Branching on symmetry in a 2-RDM bound: 8 electrons in 6 orbitals of formyl chloride with its C–H bond stretched to 1.75 Å

Formyl chloride (CHClO, SMILES O=CCl), with its C–H bond stretched from 1.10 to 1.75 Å. It lies in the xy plane. Bond lengths in Å: O–C 1.18. We keep 8 electrons in 6 localized RHF/6-31G orbitals, and freeze the other 24. Filled in the mean field: 1 = πz(O–C), 2 = p(O), 3 = σ(C–H), 4 = pz(Cl). Empty: 5 = σ*(C–H), 6 = πz*(O–C).

H = Σ h_pq E_pq + ½ Σ (pq|rs)(E_pq E_rs − δ_qr E_ps), where E_pq = a_p†a_q + b_p†b_q, and a and b annihilate up and down electrons. Our bounds are for this finite model, defined by these rounded integrals, with h_pq = h_qp, (pq|rs) = (qp|rs) = (rs|pq) and all others zero. Repulsion integrals under 4 were replaced by their mean field. All energies are in millihartree.
h11 = −3402, h22 = −3401, h33 = −2822, h44 = −2366, h55 = −2401, h66 = −2971, h14 = −22, h16 = −160, h23 = −174, h25 = 140, h35 = −412, h46 = 181
(11|11) = 589, (11|22) = 576, (11|33) = 325, (11|44) = 227, (11|55) = 324, (11|66) = 527, (22|22) = 711, (22|33) = 286, (22|44) = 212, (22|55) = 305, (22|66) = 484, (33|33) = 543, (33|44) = 231, (33|55) = 505, (33|66) = 395, (44|44) = 514, (44|55) = 227, (44|66) = 269, (55|55) = 517, (55|66) = 377, (66|66) = 549
(12|12) = 26, (13|13) = 14, (14|14) = 5, (15|15) = 9, (16|16) = 163, (23|23) = 9, (25|25) = 38, (26|26) = 14, (35|35) = 154, (36|36) = 35, (46|46) = 22, (56|56) = 21
(11|14) = −13, (11|16) = 97, (11|23) = 28, (11|25) = −57, (11|35) = 87, (11|46) = −54, (22|14) = −22, (22|16) = 151, (22|23) = 28, (22|25) = −98, (22|35) = 60, (22|46) = −47, (33|14) = 17, (33|16) = −86, (33|23) = 4, (33|25) = 50, (33|35) = 47, (33|46) = −33, (44|16) = −36, (44|23) = 4, (44|35) = 38, (44|46) = 53, (55|14) = 12, (55|16) = −60, (55|25) = 47, (55|46) = −28, (66|14) = 4, (66|16) = −5, (66|23) = 28, (66|25) = −24, (66|35) = 120, (66|46) = −51
(12|15) = −4, (12|26) = 16, (12|56) = −7, (13|15) = 9, (13|34) = 4, (13|36) = −22, (13|56) = −16, (14|16) = −27, (14|25) = 9, (14|35) = 7, (15|26) = −6, (15|36) = −15, (15|56) = −11, (16|25) = −55, (16|35) = −39, (23|25) = −5, (23|35) = 31, (23|46) = −4, (25|35) = −13, (34|36) = −7, (34|56) = −4, (35|46) = −14, (36|56) = 25

We want a narrow window on the energy E of the lowest singlet. Does symmetry help more than further positivity conditions? The variational 2-RDM (two-electron reduced density matrix) lower bound, or bootstrap, is a semidefinite program. Its unknowns are the one- and two-body moments (expectation values), and it minimizes ⟨H⟩ under conditions that the true state meets. The moments that it finds, the minimizer, need not be those of any state. They can be taken real, and averaged over spin rotations and the changes of orbitals' signs that leave H unchanged. We start with the sum rules ⟨N⟩ = 8, ⟨E_pq N⟩ = 8⟨E_pq⟩ and ⟨S²⟩ = 0, and with ⟨O†O⟩ ≥ 0 for every O that removes two electrons (the P condition), adds two (Q) or moves one (G). Our plan from the start is to branch on a symmetry. In the first step we compare that with some cheap conditions, and then we set a target for the gap. At each later step we try further conditions, going on to larger ones, up to a limit, if none gains much. We shortlist them by their results, and from that list keep the cheapest that meets the target, or else the cheapest that gains at least two thirds as much as the best.

For orbital 1, say, α1 = a1†a1, β1 = b1†b1, α1′ = 1 − α1, n1 = E11, m1 = 2 − n1, S1 is its spin, and z1, s1 and d1 project on zero, single and double occupation. A configuration lists the number of electrons in each orbital. The upper bound comes from a trial state, here the lowest singlet eigenvector, at −14381.285. Its main configurations, with their weights rounded down, are 222200 91.2%, 220220 3.0%, 022202 3.0%, 112211 0.74%, 121211 0.54%, 211220 0.29%. Numbers are computed in floating point unless they are called proved. Proved bounds are rounded outwards. Unproved energies and gains can be off by 1 in their last digit, as we round them so that they add up. Working uses the printed numbers, an expectation value given without working uses the unrounded moments, and a 0 may be a small number rounded.

Step 1. P, Q and G give −14385.723, which leaves a gap of 4.438. We show a few of the moments, rounded, in units of 10⁻⁴. We mostly pick ones that differ a lot from the trial state's, or that a test below depends on.
moment | meaning | trial state | minimizer
z3 | σ(C–H) empty | 333 | 372
m1m3 | holes in πz(O–C) times holes in σ(C–H) | 122 | 360
m3n6 | holes in σ(C–H) times electrons in πz*(O–C) | 154 | 475
n5n6 | electrons in σ*(C–H) times electrons in πz*(O–C) | 222 | 551
S3·S6 | spin correlation of σ(C–H) and πz*(O–C) | 1 | 38
E61² | a pair from πz(O–C) to πz*(O–C) | −3483 | −3600
E51E63 | electrons from πz(O–C) to σ*(C–H) and from σ(C–H) to πz*(O–C) | 688 | 1135
Against the trial state, the minimizer changes the terms of H that move no electrons by +5.57. Among the others, it saves most on moving a pair from πz(O–C) to πz*(O–C) (−1.90), then two electrons from πz(O–C) and σ(C–H) to σ*(C–H) and πz*(O–C) (−1.86), then two electrons from πz(O–C) and p(O) to σ*(C–H) and πz*(O–C) (−1.79).
With K = n5 + n6 electrons excited, ⟨K(K − 1)⟩/⟨K⟩ would be 1 for double excitations alone. It is 1.07 in the trial state and 1.43 in the minimizer, whose excitations come in larger bunches.

To find the numbered tests, we scan thousands of simple inequalities at the minimizer, and pick a few that it breaks, favouring short ones with a large estimated gain.

(1) The spin of πz*(O–C) can couple to σ(C–H) only while that holds one electron, and S3·S6 is −¾ in a singlet and ¼ in a triplet. So S3·S6 ≤ ¼ s3.
⟨¼ s3 − S3·S6⟩ = ¼(73) − 38 = −19.75, which is impossible. The trial state gives 24. Mixing in 19.75/43.75 ≈ 45% of the trial state would repair it, so alone it can close at most that much of the gap.

Erdahl's T1 condition is ⟨O†O + OO†⟩ ≥ 0 for any sum O of products of three annihilators. The three-body terms cancel. T2 is like T1, but for products of a creator followed by two annihilators. Braces limit O to some orbitals. Three sets in braces give the orbitals for each of O's three factors. Doublet or quartet limits O to that spin. We can ask that a few orbitals have a positive reduced density matrix, with only the electron numbers and spins that the other orbitals can complete. Its higher moments are new unknowns, shared with any other condition on those orbitals.
A condition's cost is its number of Lagrange multipliers: one for an equation or inequality, and r(r + 1)/2 for each spin block with r rows, which makes 2034 for P, Q and G. Its least eigenvalue is that of its matrix at the current minimizer, in the moments' units, with a row for each distinct product of operators. Its gain is the rise in the bound when we add it and solve again. A density matrix has a row for each allowed state. Higher moments are chosen to make the least eigenvalue as large as possible, even where kept conditions share them.
To search for good orbitals for a type of condition, we estimate the gains of many choices, solve with up to three of the most promising, and list the best. Other candidates may just take the orbitals of a numbered test. In all we solve with 14 conditions, and list 6.
condition | cost | least eigenvalue | gain
(1) alone | 1 | – | 0.103
density matrix of {3,6} | 15 | −9.9 | 0.103
(1) for every choice of orbitals | 30 | – | 0.103
quartet T2 on {1,3,5} | 45 | −37 | 0.304
doublet T1 on {1}{1,3,6}{3,5,6} | 66 | −58 | 0.902
T1 on {1,3,5,6} | 220 | −61 | 1.470

Now consider symmetry. Every term of H changes the number of electrons in {1,4,6} by an even amount, so an eigenstate can be taken to have a definite parity there, which is that of the number of singly occupied orbitals.
{1,4,6} is even in the trial state, which requires four inequalities. The minimizer does worst on −s1 + s4 + s6 ≥ 0, with ⟨−s1 + s4 + s6⟩ = −177 + 14 + 113 = −50, which shows that it mixes in the other parity.

We can add the density matrix of such a set with both parities, or branch: solve once with only its even states and once with only its odd ones, and take the lower of the two bounds.
orbitals | both parities | even | odd | gain
{1,4,6} | −14385.591 | −14385.008 | −14161.700 | 0.715
As planned, we branch on {1,4,6}, which gains less than the best of the conditions above, even though we put a low cap on their cost. The density matrix with both parities already gives 0.132 of that gain. Adding all of T1 instead would gain 3.219 at a cost of 2695. The odd branch is already above the trial state, so only the even one needs more work, and its gap is 3.723. We set a target of 0.5. From now on, a density matrix keeps only the states that can occur in that branch.

Step 2.
moment | meaning | trial state | minimizer
d6 | πz*(O–C) doubly occupied | 343 | 405
z3 | σ(C–H) empty | 333 | 369
m3n6 | holes in σ(C–H) times electrons in πz*(O–C) | 154 | 444
n5n6 | electrons in σ*(C–H) times electrons in πz*(O–C) | 222 | 548
E61² | a pair from πz(O–C) to πz*(O–C) | −3483 | −3632
⟨K(K − 1)⟩/⟨K⟩ is 1.44, against 1.07 in the trial state.

The negative eigenvalues of the whole T1 matrix, over spin orbitals, add up to −837 in those units, with most weight on products of the orbitals 356 (17%), 136 (15%), 135 (14%) and 156 (9%). Those of T2 add up to −5543, led by 6†35 (6%), 1†35 (5%), 5†16 (5%) and 3†35 (5%).

(2) W = S1·S3 − 2 S3·S6 vanishes unless σ(C–H) has an unpaired electron. If only orbital 1 has one too, W ≥ −¾, and if only 6 has, W ≥ −½. If both have, W is −¼ in the quartet and ¼ ± ½√7 in the doublets. So, rounding down, W ≥ −(9/8) s3.
⟨(9/8) s3 + S1·S3 − 2 S3·S6⟩ = (9/8)(56) + (−39) − 2(36) = −48, which is impossible. The trial state gives 70. So alone it can close at most 48/118 ≈ 41% of the gap.

(3) This tests the amplitude for moving two electrons from πz(O–C) and σ*(C–H) to σ(C–H) and πz*(O–C) with the T2 operators u = b6†a1a6, v = b3†a1a3 and w = b5†a3a6, writing (u,v) for ⟨u†v + vu†⟩.
(u,u) = ⟨α1α6β6′ + α1′α6′β6⟩ = ⟨α6 − α1′α6 + α1′β6 − α6β6⟩ = 467 − 435 + 382 − 405 = 9
(v,v) = ⟨α1α3β3′ + α1′α3′β3⟩ = ⟨β3′ + α1′α3′ − α1′β3′ − α3′β3′⟩ = 397 + 73 − 98 − 369 = 3
(w,w) = ⟨α3β5′α6 + α3′β5α6′⟩ = ⟨α6 + α3′β5 − α3′α6 − β5α6⟩ = 467 + 383 − 99 − 151 = 600
(u,v) = ⟨−a3†b6†b3a6⟩ = 24
(u,w) = ⟨−a3†b6†b5a1⟩ = −164
(v,w) = ⟨a6†b3†b5a1⟩ = 35
For O = 5u − 2v + w, (O,O) = 25(9) + 4(3) + 600 − 20(24) + 10(−164) − 4(35) = −1423, which is impossible. The trial state gives 140.

T2′ extends T2 by letting each of its two squares add its own single annihilators, on any of the same orbitals, to O. A triangle inequality says that the probabilities of an occupation pattern on three spin orbitals and of its opposite have a nonnegative sum.
We solve with 16 conditions, and list 10.
condition | cost | least eigenvalue | gain
(2) alone | 1 | – | 0.086
(3) alone | 1 | – | 0.808
(3) with any coefficients | 6 | −53 | 0.834
density matrix of {3,5,6} | 80 | −7.8 | 1.054
T2′ on {3,6} | 81 | −38 | 0.109
(2) for every choice of orbitals | 120 | – | 0.086
quartet T2 on {1,3,6}†{1,5,6}{3,5,6} | 171 | −58 | 1.290
T1 on {1,5}{1,3,6}{3,5,6} | 181 | −61 | 1.234
T1 on {1,3,5,6} | 220 | −64 | 1.282
all triangle inequalities | 440 | 0.42 | 0.000
We keep the density matrix of {3,5,6}, and the gap falls to 2.669.

Step 3.
moment | meaning | trial state | minimizer
z3 | σ(C–H) empty | 333 | 353
m3n6 | holes in σ(C–H) times electrons in πz*(O–C) | 154 | 273
n5n6 | electrons in σ*(C–H) times electrons in πz*(O–C) | 222 | 359
E61² | a pair from πz(O–C) to πz*(O–C) | −3483 | −3578
E31E65 | electrons from πz(O–C) to σ(C–H) and from σ*(C–H) to πz*(O–C) | 465 | 574

The negative eigenvalues of T1 add up to −455, led by 356 (17%), 135 (15%), 156 (14%) and 136 (13%). Those of T2 add up to −3019, led by 5†16 (5%), 1†35 (5%), 1†16 (5%) and 6†35 (5%).

(4) This tests the amplitude for moving two electrons from πz(O–C) and σ*(C–H) to σ(C–H) and πz*(O–C) with the T2 operators u = b3†a3a5, v = b1†a3a6, w = b3†a2a5 and x = b5†a3a5.
(u,u) = ⟨α3β3′α5 + α3′β3α5′⟩ = ⟨α3′ − α3′β3′ − α3′α5 + β3′α5⟩ = 35
(v,v) = ⟨β1′α3α6 + β1α3′α6′⟩ = ⟨α3′ − β1′α3′ + β1′α6 − α3′α6⟩ = 632
(w,w) = ⟨α2β3′α5 + α2′β3α5′⟩ = ⟨α2′ − α2′β3′ − α2′α5 + β3′α5⟩ = 351
(x,x) = ⟨α3α5β5′ + α3′α5′β5⟩ = ⟨α5 − α3′α5 + α3′β5 − α5β5⟩ = 68
(u,v) = ⟨−a6†b3†b1a5⟩ = −160
(u,w) = ⟨−a3†a2 + a3†a2β3′ + a3†a2α5⟩ = 75
(u,x) = ⟨b5†b3α3′ − b5†b3α5⟩ = −21
(v,w) = 0
(v,x) = ⟨−a6†b5†b1a5⟩ = 13
(w,x) = ⟨−a2†b5†b3a3⟩ = −20
For O = 5u + v − w + x, (O,O) = 25(35) + 632 + 351 + 68 + 10(−160) − 10(75) + 10(−21) − 2(0) + 2(13) − 2(−20) = −568, which is impossible. The trial state gives 88.

We solve with 15 conditions, and list 10.
condition | cost | least eigenvalue | gain
(4) alone | 1 | – | 0.402
(4) with any coefficients | 10 | −22 | 0.417
density matrix of {2,3,5} | 49 | −3.3 | 0.306
T1 on {1}{3,5}{1,4,6} | 65 | −26 | 0.457
quartet T2 on {1,3,6}†{1,5,6}{3,5,6} | 171 | −24 | 0.542
quartet T2 on {1,3,5}†{1,3,6}{3,5,6} | 171 | −26 | 0.555
density matrices of {1,2,3}, {1,5,6} and {2,3,5} | 209 | −3.3 | 0.490
T1 on {1,3,5,6} | 220 | −33 | 0.547
density matrix of {1,3,5,6} | 364 | −4.0 | 1.641
quartet T2 on {1,3,4,5,6}†{1,5,6}{3,5,6} | 465 | −33 | 0.765
We keep the density matrix of {1,3,5,6}, and the gap falls to 1.028.

Step 4.
moment | meaning | trial state | minimizer
n6 | electrons in πz*(O–C) | 852 | 876
m3n6 | holes in σ(C–H) times electrons in πz*(O–C) | 154 | 183
n5n6 | electrons in σ*(C–H) times electrons in πz*(O–C) | 222 | 255
E61² | a pair from πz(O–C) to πz*(O–C) | −3483 | −3524
E61E52 | electrons from πz(O–C) to πz*(O–C) and from p(O) to σ*(C–H) | 1603 | 1660
Against the trial state, the minimizer changes the terms of H that move no electrons by +2.08. Among the others, it saves most on moving a pair from πz(O–C) to πz*(O–C) (−0.67), then two electrons from πz(O–C) and p(O) to σ*(C–H) and πz*(O–C) (−0.61), then a pair from p(O) to σ*(C–H) (−0.43).

The negative eigenvalues of T1 add up to −75, led by 166 (13%), 255 (12%), 355 (12%) and 156 (11%). Those of T2 add up to −625, led by 6†35 (5%), 1†16 (5%), 1†26 (5%) and 5†16 (5%).

We solve with 26 conditions, and list 12. From a long list like this one we also drop some at random, but never the best of all.
condition | cost | least eigenvalue | gain
density matrix of {2,3,5} | 49 | −2.0 | 0.097
density matrix of {2,3,5,6} | 159 | −1.5 | 0.222
T1 on {2,3,5,6} | 220 | −2.3 | 0.009
all triangle inequalities | 440 | 1.2 | 0.000
quartet T2 on {1,2,3,5,6}†{2,5,6}{3,5,6} | 465 | −3.6 | 0.072
quartet T2 on {1,3,4,5,6}†{1,5,6}{3,5,6} | 465 | 0.01 | 0.000
T1 on {2,5}{1,2,3,6}{1,3,5,6} | 573 | −8.9 | 0.087
quartet T2 on {1,2,3,6}†{1,3,5,6}{2,3,5,6} | 820 | −5.8 | 0.122
T1 on {1,2,3,5,6} | 875 | −12 | 0.124
all of T1 | 2695 | −14 | 0.256
T2′ on {1,2,3,5}†{1,2,3}{1,5,6} | 3609 | −11 | 0.117
quartet T2 | 4095 | −11 | 0.470
The last addition has cut the gain of quartet T2 on {1,3,4,5,6}†{1,5,6}{3,5,6} from 0.765 to 0.000. We keep quartet T2, and the gap falls to 0.558.

Step 5.
moment | meaning | trial state | minimizer
m2 | holes in p(O) | 146 | 153
n6 | electrons in πz*(O–C) | 852 | 869
S2·S5 | spin correlation of p(O) and σ*(C–H) | −67 | −71
E61² | a pair from πz(O–C) to πz*(O–C) | −3483 | −3510
E61E52 | electrons from πz(O–C) to πz*(O–C) and from p(O) to σ*(C–H) | 1603 | 1665

The negative eigenvalues of T1 add up to −15, led by 255 (24%), 266 (16%), 166 (9%) and 156 (9%). Those of T2 add up to −93, led by 1†16 (10%), 6†16 (8%), 3†35 (6%) and 1†26 (4%).

We solve with 7 conditions, and list 5.
condition | cost | least eigenvalue | gain
all triangle inequalities | 440 | 1.7 | 0.000
T2′ on {1,2,3} | 606 | 7.7 | 0.000
all of T1 | 2695 | −4.6 | 0.052
T2′ on {1,2,3,5,6} | 10455 | −7.9 | 0.224
all of T2 | 27531 | −6.3 | 0.510
We keep T2′ on {1,2,3,5,6}, and the gap falls to 0.334.

That meets the target. Without branching, the same additions and the density matrix of {1,4,6} with both parities would leave 0.345. For comparison, the even branch would leave 1.111 with all of T1 at a cost of 2695, or 0.068 with all of T2′ at a cost of 30201.

For the conditions that we kept, the Lagrange multipliers write H as a constant plus terms with nonnegative expectation values (a sum-of-squares certificate, too long to print). Rounding them and the trial state, checking in exact arithmetic and rounding the result outwards proves that the odd branch is at least −14161.701, and that −14381.620 ≤ E ≤ −14381.285.
Evaluating the certificate in the trial state shows where the remaining gap is, rounded so as to add up: 0.033 in Q, 0.087 in G, 0.005 in the density matrix of {1,4,6}, 0.014 in the density matrix of {1,3,5,6}, 0.072 in quartet T2 and 0.123 in T2′ on {1,2,3,5,6}. The other conditions have under 0.001 each.